How much frustration a ferromagnet on a modulated simple cubic lattice survives, J = (−1, J₂, −0.5)

Spins 1/2 sit on an infinite simple cubic lattice with a periodic pattern of couplings. Its 3D cell has two sites (A1, A2), and A1(1,0,0) is A1 shifted by (1,0,0) cells. Each cell's six bonds form three symmetry classes:
class 1, J₁ = −1: A1–A1(1,0,0), A2–A2(0,1,0) (making chains)
class 2, J₂ > 0: A1–A1(0,1,0), A2–A2(1,0,0) (making chains)
class 3, J₃ = −0.5: A1–A2, A1–A2(0,0,1) (making chains)
H = Σ J Sᵢ·Sⱼ counts each bond once, with ħ = 1. Bound J₂*, the largest J₂ at which the fully polarized state is a ground state.

Bounds are rounded outwards (lower ones down, upper ones up), and a tiny safety margin can shift even round values. Gaps and percentages come from the printed bounds.

Let p₁, p₂, p₃ average the singlet projector Π = 1/4 − S·S by class. A cell's energy exceeds the polarized state's by 2p₁ − 2J₂p₂ + p₃. Three spins obey aΠ₁₂ + bΠ₂₃ ≥ Π₁₃/(1/a + 1/b) for a, b > 0, like conductances in series. The path A1–A2(0,0,1)–A2(0,1,1)–A1(0,1,0) spans a class-2 bond. Sharing each ferromagnetic coupling among that path's symmetry copies gives 1 to its one class-1 bond and 1/4 to each of its two class-3 bonds. So J₂* ≥ 1/(1 + 2 × 4) = 1/9.

To test a magnon, tilt the spins by small angles proportional to u = 5, 1 on A1, A2, changing sign with each step along the second axis. A bond's Π is then proportional to (Δu)², and by class Σ(Δu)² is 4, 100 and 2 × 4² = 32. So J₂* ≤ (4 + 0.5 × 32)/100 = 1/5 = 0.2.

Each of these optimized states lies below the polarized one for J₂ over its entry, by interval arithmetic.
state | J₂* ≤
eight unentangled spins, repeated by (2,0,0) (0,2,0) (0,0,1), with p₂ = 0.48 | 0.201
one 16-site cluster, repeated by (2,0,0) (0,2,1) (0,2,−1), with p₂ = 0.51 | 0.192
one 16-site cluster joined by four 4-site gates, repeated by (2,0,0) (0,2,1) (0,2,−1), with p₂ = 0.53 | 0.189
A search for compact bound states of two, three or four magnons found none that beats one magnon.

Spread the coefficients of 2p₁ − 2J₂p₂ + p₃ over a cluster to make an operator W, perhaps with added terms whose weights cancel over equivalent places. If W ≥ 0, then summing its symmetry copies shows that no state lies below the polarized one, so J₂* ≥ J₂. Here are six of 45 clusters tried with tuned weights, each the best trade-off of bound and simplicity in its size range, except V, picked as a weaker contrast:
I, a square: A1, A2, A2(1,0,0), A1(1,0,0)
II, a hexagon with two of its 20 neighbours: A1, A2, A2(1,0,0), A2(1,1,0), A1(1,1,0), A1(0,1,0), A1(1,0,0), A2(0,1,0)
III, a hexagon with four of its 20 neighbours: A1, A2, A2(1,0,0), A2(1,1,0), A1(1,1,0), A1(0,1,0), A1(1,0,0), A2(0,1,0), A1(−1,1,0), A2(1,−1,0)
IV, a square with eight of its 16 neighbours: A1, A2, A2(1,0,0), A1(1,0,0), A1(0,1,0), A1(0,−1,0), A1(1,1,0), A1(1,−1,0), A2(0,1,0), A2(0,−1,0), A2(1,1,0), A2(1,−1,0)
V, A1 with its six neighbours and six further sites: A1, A1(0,1,0), A1(0,−1,0), A1(1,0,0), A1(−1,0,0), A2, A2(0,0,1), A1(0,0,1), A1(0,0,−1), A2(0,1,0), A2(0,−1,0), A2(0,1,1), A2(0,−1,1)
VI, a square with ten of its 16 neighbours: A1, A2, A2(1,0,0), A1(1,0,0), A1(0,0,−1), A1(1,0,−1), A1(0,1,0), A1(0,−1,0), A1(1,1,0), A1(1,−1,0), A2(0,1,0), A2(0,−1,0), A2(1,1,0), A2(1,−1,0)
The table has the best J₂ at which a search by Newton's method certified each, to 0.001, with the number of free weights in brackets.
cluster | sites | equal weights | tuned weights | added pair terms | added four-site terms | gap relative to 0.189 | seconds
I | 4 | 0.111 | none free | none free | none free | 41% | <0.1
II | 8 | 0.127 | none free | none free | none free | 33% | 0.3
III | 10 | 0.127 | 0.135 (5) | 0.138 (14) | not run | 27% | 0.9
IV | 12 | 0.142 | 0.148 (5) | 0.148 (10) | not run | 22% | 2
V | 13 | 0.074 | 0.111 (3) | 0.111 (10) | not run | 41% | 5
VI | 14 | 0.124 | 0.148 (7) | 0.152 (15) | not run | 20% | 10

At J₂ = 0.14, number the sites of IV from 1 to 12 and share out these weights evenly:
Π, class 1, total 2: 0.5 over 1–4; 1.1 over 2–9, 2–10, 3–11, 3–12; 0.4 over 5–7, 6–8
Π, class 2, total −0.28: −0.2 over 1–5, 1–6, 4–7, 4–8; −0.08 over 2–3; 0 over 9–11, 10–12
Π, class 3, total 1: 0.5 over 1–2, 3–4; 0.5 over 5–9, 6–10, 7–11, 8–12
Interval Cholesky factorization proves W ≥ 0.0012 outside the polarized multiplet, where it vanishes, so J₂* ≥ 0.14. The table's 0.148 comes from a separate certificate at that J₂, with the weights tuned to seven decimals.

The best lower bound is the table's entry for VI with added pair terms, whose certificate isn't printed. So 0.152 ≤ J₂* ≤ 0.189. Cluster VI closes 52% of the distance from 1/9 to 0.189. The softest single magnon found would put the threshold at 0.200, which the state of one 16-site cluster joined by four 4-site gates proves too high by at least 0.011.